Weighted cluster bounds for the spinless t–V model on the chain at n = 1/2

Spinless fermions move on an infinite one-dimensional lattice. The bonds are j–(j+1). Each site has two bonds.

  H = Σ_bonds [−t T_ij + V q_i q_j],

with T_ij = c†_i c_j + h.c. and q_i = n_i − ½. Here t = 1 and V = 4. There are n = 1/2 fermions per site, and e is the ground-state energy per site. How well do clusters of 2 to 14 sites bound e from below?

Bounds are rounded outwards (lower ones down, upper ones up). Unless stated otherwise, gaps and percentages come from the printed numbers.

Single bonds. First write H as a sum of two-site operators h.
  1 per cell: h = −T_12 + 4 q_1 q_2. With N = 0 to 2 fermions the lowest levels are 1, −2 and 1.
The minima add, so e ≥ −2.

Upper bounds come from trial states. Uncorrelated sites, filled at random, have energy 0. A Hartree–Fock state in a doubled cell (densities that differ by up to 0.81 on equivalent sites) gives e ≤ −1.22469. A matrix-product state of bond dimension 16 gives e ≤ −1.23444. A gap is the distance from a lower bound to −1.23444, relative to the energy 1.23444 gained over the uncorrelated sites.

Anderson's clusters. Averaging a ground state over the lattice's symmetries keeps its energy and gives equivalent terms equal means. So if a cluster operator h has the same total coefficient, for each type of term, as one cell of H, then e = ⟨h⟩, which is at least the lowest level λ of h over all sectors of particle number. Particle–hole symmetry makes a chemical potential unnecessary. A cluster's means refer to the lowest state of h, or to a mixture if there are several. The table gives the lower bound on e when each total is shared equally, and when the shares are optimized.
row | sites | bonds | largest sector | equal weights | optimized | gap | seconds
(a) | 0 1 2 | 2 | 3 | −1.36603 | −1.36603 | 11% | <0.1
(b) | 0 1 2 3 | 3 | 6 | −1.45743 | −1.36603 | 11% | <0.1
(c) | 0 1 2 3 4 | 4 | 10 | −1.32110 | −1.28527 | 4.1% | <0.1
(d) | 0 1 2 3 4 5 | 5 | 20 | −1.35778 | −1.28526 | 4.1% | <0.1
(e) | 0 1 2 3 4 5 6 | 6 | 35 | −1.29854 | −1.25988 | 2.1% | 0.1
(f) | 0 1 2 3 4 5 6 7 | 7 | 70 | −1.31751 | −1.25986 | 2.1% | 0.1
(g) | 0 1 2 3 4 5 6 7 8 | 8 | 126 | −1.28503 | −1.24895 | 1.2% | 0.2
(h) | 0 1 2 3 4 5 6 7 8 9 | 9 | 252 | −1.29616 | −1.24894 | 1.2% | 0.4
(i) | 0 1 2 3 4 5 6 7 8 9 10 11 | 11 | 924 | −1.28309 | −1.24339 | 0.73% | 0.6
(j) | 0 1 2 3 4 5 6 7 8 9 10 11 12 13 | 13 | 3432 | −1.27435 | −1.24028 | 0.47% | 3
With equal weights (b), (d), (f) and (h) each lose to some smaller cluster. Optimized, (e) with 7 sites beats every equal-weight row.

Number the sites as listed, from 1. Row (b) has bonds 12 23 34. Its optimized weights round to
  h = −0.39(T_12 + T_34)/2 − 0.61 T_23 + 2.62(q_1 q_2 + q_3 q_4)/2 + 1.38 q_2 q_3.
With 0, 1, 2, … fermions the lowest levels are about 1.00, −0.98, −1.366, −0.98, 1.00. The proved minimum gives e ≥ −1.36605. A separate certificate, not shown, has less rounded coefficients, and its own minimum over all particle numbers gives −1.36603.

Row (c) has bonds 12 23 34 45. Its optimized weights round to
  h = −0.37(T_12 + T_45)/2 − 0.63(T_23 + T_34)/2 + 1.11(q_1 q_2 + q_4 q_5)/2 + 2.89(q_2 q_3 + q_3 q_4)/2.
The levels are about 1.00, −0.73, −1.285, −1.285, −0.73, 1.00. The proved minimum gives e ≥ −1.28528. A separate certificate with less rounded coefficients gives −1.28527.

Row (g) has bonds 12 23 34 45 56 67 78 89. In its certificate, h is the sum over rows of the coefficient times the average of the operators.
operators | equal share | mean at equal shares (uncertified) | optimized coefficient, rounded
T_ij, total −1:
  T_12, T_89 | 1/4 | 0.73 | −0.1
  T_23, T_78 | 1/4 | 0.35 | −0.18
  T_34, T_67 | 1/4 | 0.52 | −0.33
  T_45, T_56 | 1/4 | 0.44 | −0.39
q_i q_j, total 4:
  q_1 q_2, q_8 q_9 | 1/4 | −0.23 | 0.18
  q_2 q_3, q_7 q_8 | 1/4 | −0.16 | 0.92
  q_3 q_4, q_6 q_7 | 1/4 | −0.20 | 1.22
  q_4 q_5, q_5 q_6 | 1/4 | −0.19 | 1.68
The levels are about 1.00, −0.09, −0.77, −1.15, −1.249, −1.249, −1.15, −0.77, −0.09, 1.00. The proved minimum gives e ≥ −1.24899. A separate certificate with less rounded coefficients gives −1.24895. Equal weights let ⟨T_12⟩ exceed ⟨T_23⟩ by 0.38, and the optimum brings both to about 0.47.

Reweighting (g) gains 0.03608, or 71% of its gap at equal weights. By the unrounded bounds of separate runs, reweighting only q_i q_j gives 66% of that gain and only T_ij gives 61%.

The gap 0.01451 of (g) splits among the terms of H by the difference of their uncertified means:
term | coefficient per site | mean in the bound | in the best trial state | part of the gap
T_ij | −1 | 0.47228 | 0.43807 | 0.0342
q_i q_j | 4 | −0.19417 | −0.19909 | −0.0197

Result: −1.24028 ≤ e ≤ −1.23444, a gap of 0.47%. The lower bound comes from row (j), by a separate certificate that is not shown.